A ferromagnet with one antiferromagnetic bond on a graph of six sites and nine bonds

For spins ½, Dᵢⱼ = 1/4 − Sᵢ·Sⱼ projects a pair on its singlet. Up to which K is the polarized state, of energy 0, a ground state?
  (a) H = 4D₁₂ + D₁₃ + D₁₄ + D₂₄ + D₂₅ + D₃₄ + D₄₆ + D₅₆ − K·D₃₅
  (b) H = 4D₁₂ + D₁₃ + 3D₁₄ + 4D₂₄ + 4D₂₅ + 4D₃₅ + D₄₆ + D₅₆ − K·D₃₄
  (c) H = D₁₂ + D₁₃ + 3D₂₄ + 3D₂₅ + 3D₃₄ + 3D₃₅ + 4D₄₆ + 3D₅₆ − K·D₁₄
  (d) H = 4D₁₂ + 4D₁₃ + D₂₄ + D₂₅ + D₃₄ + D₃₅ + 2D₄₆ + D₅₆ − K·D₁₄

Bounds are rounded outwards (lower ones down, upper ones up).

(a) By the octopus inequality of Caputo, Liggett and Richthammer, a star of positive couplings obeys Σᵢ JᵢDₖᵢ ≥ Σ JᵢJⱼDᵢⱼ/ΣJ, summed over the pairs of its ends, just as a star of conductances equals a mesh. Remove sites 6, 1, 2 and 4 in turn:
  D₄₆ + D₅₆ ≥ (1/2)D₄₅
  4D₁₂ + D₁₃ + D₁₄ ≥ (2/3)D₂₃ + (2/3)D₂₄ + (1/6)D₃₄, making (5/3)D₂₄ and (7/6)D₃₄
  (2/3)D₂₃ + (5/3)D₂₄ + D₂₅ ≥ (1/3)D₃₄ + (1/5)D₃₅ + (1/2)D₄₅, making (3/2)D₃₄ and D₄₅
  (3/2)D₃₄ + D₄₅ ≥ (3/5)D₃₅, making (4/5)D₃₅
So H ≥ (4/5 − K)D₃₅, whatever the number of flipped spins.

One flipped spin with amplitudes cᵢ has 2⟨ψ|Dᵢⱼ|ψ⟩ = (cᵢ − cⱼ)². Take the network's voltages, in reverse order: c₃ = 10, c₅ = 0,
  c₄ = (3c₃ + 2c₅)/5 = 6
  c₂ = (5c₄ + 3c₅ + 2c₃)/10 = 5
  c₁ = (4c₂ + c₃ + c₄)/6 = 6
  c₆ = (c₄ + c₅)/2 = 3
Then 2⟨ψ|H|ψ⟩ = 4·1² + 4² + 1² + 5² + 4² + 3² + 3² − 10²K = 80 − 100K. The threshold is exactly K = 4/5 = 0.8.

Subtracting the mean of c leaves this unchanged, and makes the squared norm 206 − 30²/6 = 56. At K = 1, then, the ground-state energy is at least 4/5 − 1 = −1/5 = −0.2 and at most (80 − 100)/(2·56) = −5/28 ≤ −0.1785. Numerically (uncertified) it is −0.181.

(b) Remove sites 6, 1, 2 and 5 in turn:
  D₄₆ + D₅₆ ≥ (1/2)D₄₅
  4D₁₂ + D₁₃ + 3D₁₄ ≥ (1/2)D₂₃ + (3/2)D₂₄ + (3/8)D₃₄, making (11/2)D₂₄
  (1/2)D₂₃ + (11/2)D₂₄ + 4D₂₅ ≥ (11/40)D₃₄ + (1/5)D₃₅ + (11/5)D₄₅, making (13/20)D₃₄, (21/5)D₃₅ and (27/10)D₄₅
  (21/5)D₃₅ + (27/10)D₄₅ ≥ (189/115)D₃₄, making (211/92)D₃₄
So H ≥ (211/92 − K)D₃₄.

The voltages are c₃ = 92, c₄ = 0,
  c₅ = (14c₃ + 9c₄)/23 = 56
  c₂ = (11c₄ + 8c₅ + c₃)/20 = 27
  c₁ = (4c₂ + c₃ + 3c₄)/8 = 25
  c₆ = (c₄ + c₅)/2 = 28
Then 2⟨ψ|H|ψ⟩ = 4·2² + 67² + 3·25² + 4·27² + 4·29² + 4·36² + 28² + 28² − 92²K = 19412 − 8464K. The threshold is exactly K = 211/92 ≈ 2.2935.

The squared norm becomes 13738 − 228²/6 = 5074. At K = 3, then, the ground-state energy is at least 211/92 − 3 = −65/92 ≥ −0.7066 and at most (19412 − 25392)/(2·5074) = −1495/2537 ≤ −0.5892. Numerically it is −0.602.

(c) Remove sites 6, 2, 3 and 5 in turn:
  4D₄₆ + 3D₅₆ ≥ (12/7)D₄₅
  D₁₂ + 3D₂₄ + 3D₂₅ ≥ (3/7)D₁₄ + (3/7)D₁₅ + (9/7)D₄₅, making 3D₄₅
  D₁₃ + 3D₃₄ + 3D₃₅ ≥ (3/7)D₁₄ + (3/7)D₁₅ + (9/7)D₄₅, making (6/7)D₁₄, (6/7)D₁₅ and (30/7)D₄₅
  (6/7)D₁₅ + (30/7)D₄₅ ≥ (5/7)D₁₄, making (11/7)D₁₄
So H ≥ (11/7 − K)D₁₄.

The voltages are c₁ = 42, c₄ = 0,
  c₅ = (5c₄ + c₁)/6 = 7
  c₃ = (c₁ + 3c₄ + 3c₅)/7 = 9
  c₂ = (c₁ + 3c₄ + 3c₅)/7 = 9
  c₆ = (4c₄ + 3c₅)/7 = 3
Then 2⟨ψ|H|ψ⟩ = 33² + 33² + 3·9² + 3·2² + 3·9² + 3·2² + 4·3² + 3·4² − 42²K = 2772 − 1764K. The threshold is exactly K = 11/7 ≈ 1.5714.

The squared norm becomes 1984 − 70²/6 = 3502/3. At K = 2, then, the ground-state energy is at least 11/7 − 2 = −3/7 ≥ −0.4286 and at most (2772 − 3528)/(2·(3502/3)) = −567/1751 ≤ −0.3238. Numerically it is −0.330.

(d) Remove sites 6, 2, 3 and 5 in turn:
  2D₄₆ + D₅₆ ≥ (2/3)D₄₅
  4D₁₂ + D₂₄ + D₂₅ ≥ (2/3)D₁₄ + (2/3)D₁₅ + (1/6)D₄₅, making (5/6)D₄₅
  4D₁₃ + D₃₄ + D₃₅ ≥ (2/3)D₁₄ + (2/3)D₁₅ + (1/6)D₄₅, making (4/3)D₁₄, (4/3)D₁₅ and D₄₅
  (4/3)D₁₅ + D₄₅ ≥ (4/7)D₁₄, making (40/21)D₁₄
So H ≥ (40/21 − K)D₁₄.

The voltages are c₁ = 21, c₄ = 0,
  c₅ = (3c₄ + 4c₁)/7 = 12
  c₃ = (4c₁ + c₄ + c₅)/6 = 16
  c₂ = (4c₁ + c₄ + c₅)/6 = 16
  c₆ = (2c₄ + c₅)/3 = 4
Then 2⟨ψ|H|ψ⟩ = 4·5² + 4·5² + 16² + 4² + 16² + 4² + 2·4² + 8² − 21²K = 840 − 441K. The threshold is exactly K = 40/21 ≈ 1.9048.

The squared norm becomes 1113 − 69²/6 = 639/2. At K = 2, then, the ground-state energy is at least 40/21 − 2 = −2/21 ≥ −0.0953 and at most (840 − 882)/(2·(639/2)) = −14/213 ≤ −0.0657. Numerically it is −0.066.